Cluster expansion of a lattice gas on the flattened diamond lattice: how to share the energy among clusters

The infinite flattened diamond lattice has sites (0,0,0), (1,1,1), repeated with periods (0,0,4), (2,0,2) and (0,2,2), with metric R² = 7x² + 7y² + z². Each site has an occupation n = 0 or 1, and H = Σ V nᵢnⱼ + Σ W nᵢnⱼnₖ − Σ μ nᵢ, counting each pair once, with couplings labelled by symmetry class. W₁ acts on every image of the triangle (0,0,0), (1,1,1), (0,0,4) (4 per site). W₂ acts on every image of the triangle (0,0,0), (1,1,1), (2,0,2) (4 per site).

class | R² | example | pairs per site
1 | 15 | (0,0,0) to (1,1,1) | 2
2 | 16 | (0,0,0) to (0,0,4) | 1
3 | 23 | (0,0,0) to (−1,1,3) | 2

Bound the ground-state energy per site, E₀, for (V₁, V₂, V₃, W₁, W₂, μ) = (8, 2, 1, −1, −1, 3), (3, −1, −2, 1, −1, 2) and (−3, 1, −1, 1, 1, 4).

Lower bounds given as decimals are rounded down. Gaps come from the printed bounds.

With spatial averages θ = ⟨n⟩, P = ⟨nᵢnⱼ⟩ and T = ⟨nᵢnⱼnₖ⟩, the energy per site is E = 2V₁P₁ + V₂P₂ + 2V₃P₃ + 4W₁T₁ + 4W₂T₂ − μθ. If a cluster's energy ε averages to E over its symmetry images, then E₀ ≥ min ε. Equal shares divide each coefficient by the number of such terms in the cluster. Optimized shares, from a linear program, move weight between terms that are congruent under the lattice's symmetries. Consistent marginals also allow differences of congruent products that are not in H, which average to zero too. Every bound is checked exactly on all states. The clusters need not be nested, and a site's letter also stands for its value.

sites | cluster | terms in θ, P₁, P₂, P₃, T₁, T₂ | states up to symmetry
7 | a (1,1,−3), b (0,0,0), c (2,2,0), d (1,1,1), e (2,0,2), f (0,2,2), g (1,1,5) | 7, 4, 2, 4, 4, 4 | 42
8 | a (0,0,0), b (1,1,1), c (2,0,2), d (0,2,2), e (1,−1,3), f (−1,1,3), g (0,0,4), k (1,1,5) | 8, 8, 2, 5, 6, 8 | 88
9 | a (0,0,−4), b (1,1,−3), c (2,0,−2), d (1,−1,−1), e (0,0,0), f (1,1,1), g (2,0,2), k (1,−1,3), l (0,0,4) | 9, 8, 5, 6, 10, 7 | 272
12 | a (1,−1,−1), b (−1,1,−1), c (0,0,0), d (1,1,1), e (2,0,2), f (0,2,2), g (1,−1,3), k (−1,1,3), l (0,0,4), m (1,1,5), o (2,0,6), p (0,2,6) | 12, 12, 6, 9, 14, 12 | 1120

The 7-site cluster can be checked by hand. The table below lists its states up to symmetry, with their sums of the terms in θ, P₁, P₂, P₃, T₁, T₂, and their energies.
For (8, 2, 1, −1, −1, 3), equal shares for (θ, P₁, P₂, P₃, T₁, T₂) are (−3/7, 4, 1, 1/2, −1, −1), which gives ε₁ ≥ −12/7. Adding −(1/14)(a + g) + (5/28)(b + c + e + f) − (4/7)d, which averages to 0, gives ε₁′ ≥ −1.
For (3, −1, −2, 1, −1, 2), equal shares are (−2/7, 3/2, −1/2, −1, 1, −1), which gives ε₂ ≥ −40/7. Adding (19/14)(a + g) − (19/7)d, which averages to 0, gives ε₂′ ≥ −3.
For (−3, 1, −1, 1, 1, 4), equal shares are (−4/7, −3/2, 1/2, −1/2, 1, 1), which gives ε₃ ≥ −38/7. Adding (1/14)(a + g) + (1/14)(b + c + e + f) − (3/7)d, which averages to 0, gives ε₃′ ≥ −5.

abcdefg | sums of its terms | 14ε₁ | 4ε₁′ | 14ε₂ | 14ε₂′ | 14ε₃ | 2ε₃′
0000000 | 0, 0, 0, 0, 0, 0 | 0 | 0 | 0 | 0 | 0 | 0
0000001 | 1, 0, 0, 0, 0, 0 | −6 | −2 | −4 | 15 | −8 | −1
0000010 | 1, 0, 0, 0, 0, 0 | −6 | −1 | −4 | −4 | −8 | −1
0000011 | 2, 0, 0, 1, 0, 0 | −5 | −1 | −22 | −3 | −23 | −3
0000110 | 2, 0, 0, 0, 0, 0 | −12 | −2 | −8 | −8 | −16 | −2
0000111 | 3, 0, 0, 2, 0, 0 | −4 | 0 | −40 | −21 | −38 | −5
0001000 | 1, 0, 0, 0, 0, 0 | −6 | −4 | −4 | −42 | −8 | −2
0001001 | 2, 0, 1, 0, 0, 0 | 2 | −2 | −15 | −34 | −9 | −2
0001010 | 2, 1, 0, 0, 0, 0 | 44 | 11 | 13 | −25 | −37 | −6
0001011 | 3, 1, 1, 1, 1, 0 | 45 | 11 | 2 | −17 | −31 | −5
0001110 | 3, 2, 0, 0, 0, 0 | 94 | 26 | 30 | −8 | −66 | −10
0001111 | 4, 2, 1, 2, 2, 0 | 88 | 24 | 19 | 0 | −53 | −8
0010001 | 2, 0, 0, 0, 0, 0 | −12 | −3 | −8 | 11 | −16 | −2
0010010 | 2, 0, 0, 0, 0, 0 | −12 | −2 | −8 | −8 | −16 | −2
0010011 | 3, 0, 0, 1, 0, 0 | −11 | −2 | −26 | −7 | −31 | −4
0010110 | 3, 0, 0, 0, 0, 0 | −18 | −3 | −12 | −12 | −24 | −3
0010111 | 4, 0, 0, 2, 0, 0 | −10 | −1 | −44 | −25 | −46 | −6
0011001 | 3, 1, 1, 0, 0, 0 | 52 | 13 | 2 | −17 | −38 | −6
0011010 | 3, 2, 0, 0, 0, 1 | 80 | 22 | 16 | −22 | −52 | −8
0011011 | 4, 2, 1, 1, 1, 1 | 81 | 22 | 5 | −14 | −46 | −7
0011110 | 4, 3, 0, 0, 0, 2 | 116 | 33 | 19 | −19 | −67 | −10
0011111 | 5, 3, 1, 2, 2, 2 | 110 | 31 | 8 | −11 | −54 | −8
0110001 | 3, 0, 0, 0, 0, 0 | −18 | −4 | −12 | 7 | −24 | −3
0110011 | 4, 0, 0, 1, 0, 0 | −17 | −3 | −30 | −11 | −39 | −5
0110110 | 4, 0, 0, 0, 0, 0 | −24 | −4 | −16 | −16 | −32 | −4
0110111 | 5, 0, 0, 2, 0, 0 | −16 | −2 | −48 | −29 | −54 | −7
0111001 | 4, 2, 1, 0, 0, 0 | 102 | 28 | 19 | 0 | −67 | −10
0111011 | 5, 3, 1, 1, 1, 2 | 117 | 33 | 8 | −11 | −61 | −9
0111110 | 5, 4, 0, 0, 0, 4 | 138 | 40 | 8 | −30 | −68 | −10
0111111 | 6, 4, 1, 2, 2, 4 | 132 | 38 | −3 | −22 | −55 | −8
1000001 | 2, 0, 0, 0, 0, 0 | −12 | −4 | −8 | 30 | −16 | −2
1000011 | 3, 0, 0, 1, 0, 0 | −11 | −3 | −26 | 12 | −31 | −4
1000111 | 4, 0, 0, 2, 0, 0 | −10 | −2 | −44 | −6 | −46 | −6
1001001 | 3, 0, 2, 0, 0, 0 | 10 | 0 | −26 | −26 | −10 | −2
1001011 | 4, 1, 2, 1, 1, 0 | 53 | 13 | −9 | −9 | −32 | −5
1001111 | 5, 2, 2, 2, 2, 0 | 96 | 26 | 8 | 8 | −54 | −8
1010011 | 4, 0, 0, 2, 0, 0 | −10 | −2 | −44 | −6 | −46 | −6
1010111 | 5, 0, 0, 3, 0, 0 | −9 | −1 | −62 | −24 | −61 | −8
1011011 | 5, 2, 2, 2, 2, 1 | 82 | 22 | −6 | −6 | −40 | −6
1011111 | 6, 3, 2, 3, 3, 2 | 111 | 31 | −3 | −3 | −48 | −7
1110111 | 6, 0, 0, 4, 0, 0 | −8 | 0 | −80 | −42 | −76 | −10
1111111 | 7, 4, 2, 4, 4, 4 | 126 | 36 | −14 | −14 | −42 | −6

For (8, 2, 1, −1, −1, 3), take particles only where z ≡ 0, 2 mod 7 (14-site cell, space group I4₁/amd). Its moments (θ, P₁, P₂, P₃, T₁, T₂) are (2/7, 0, 0, 0, 0, 0), so E₀ ≤ −6/7. The table gives a lowest state of each cluster under equal shares, and its lower bounds. Gaps, in brackets, are relative to the ordering energy (a uniformly random configuration’s energy minus this one’s), 5/2 + 6/7 = 47/14. An entry “same” repeats the bound to its left.

sites | lowest state | equal | optimized | marginals
7 | 0110110 | −12/7 (26%) | −1 (4.3%) | same
8 | 00001101 | −9/8 (8.0%) | −1 (4.3%) | −6/7
9 | 010000101 | −1 (4.3%) | −6/7 | same
12 | 110100001011 | −23/18 (13%) | −6/7 | same

So E₀ = −6/7. On 7 sites equal shares pick 0110110, which, averaged over the cluster's symmetries, gives ⟨b⟩ = 1 but ⟨a⟩ = 0, although these are congruent. On 8 sites optimized shares still allow 00110010 (2/3) and 10000001 (1/3), which give ⟨be⟩ = 1/3 but ⟨ac⟩ = 0.

For (3, −1, −2, 1, −1, 2), take particles only where z ≡ 0 mod 3 (6-site cell, space group I4₁/amd). Its moments are (1/3, 0, 0, 1/3, 0, 0), so E₀ ≤ −2. Gaps, in brackets, are relative to the ordering energy, −3/4 + 2 = 5/4. Consistent marginals gain nothing over optimized shares on these clusters.

sites | lowest state | equal | optimized
7 | 1110111 | −40/7 (297%) | −3 (80%)
8 | 10111101 | −16/5 (96%) | −2
9 | 100101101 | −85/36 (29%) | −2
12 | 001000110011 | −47/18 (49%) | −2

So E₀ = −2. On 7 sites equal shares pick 1110111, which gives ⟨d⟩ = 0 but ⟨a⟩ = 1.

For (−3, 1, −1, 1, 1, 4), take vacancies only where z ≡ 0 mod 3 (6-site cell, space group I4₁/amd). Its moments are (2/3, 1/3, 1/3, 2/3, 1/3, 0), so E₀ ≤ −13/3. Gaps, in brackets, are relative to the ordering energy, −11/4 + 13/3 = 19/12. Consistent marginals gain nothing over optimized shares on these clusters.

sites | lowest state | equal | optimized
7 | 1110111 | −38/7 (69%) | −5 (42%)
8 | 10111101 | −61/10 (112%) | −13/3
9 | 110101111 | −5.169 (53%) | −13/3
12 | 111011110111 | −325/63 (52%) | −13/3

So E₀ = −13/3.

The linear programs for the two largest clusters took 0.1 s on 9 sites and 0.5 s on 12 sites.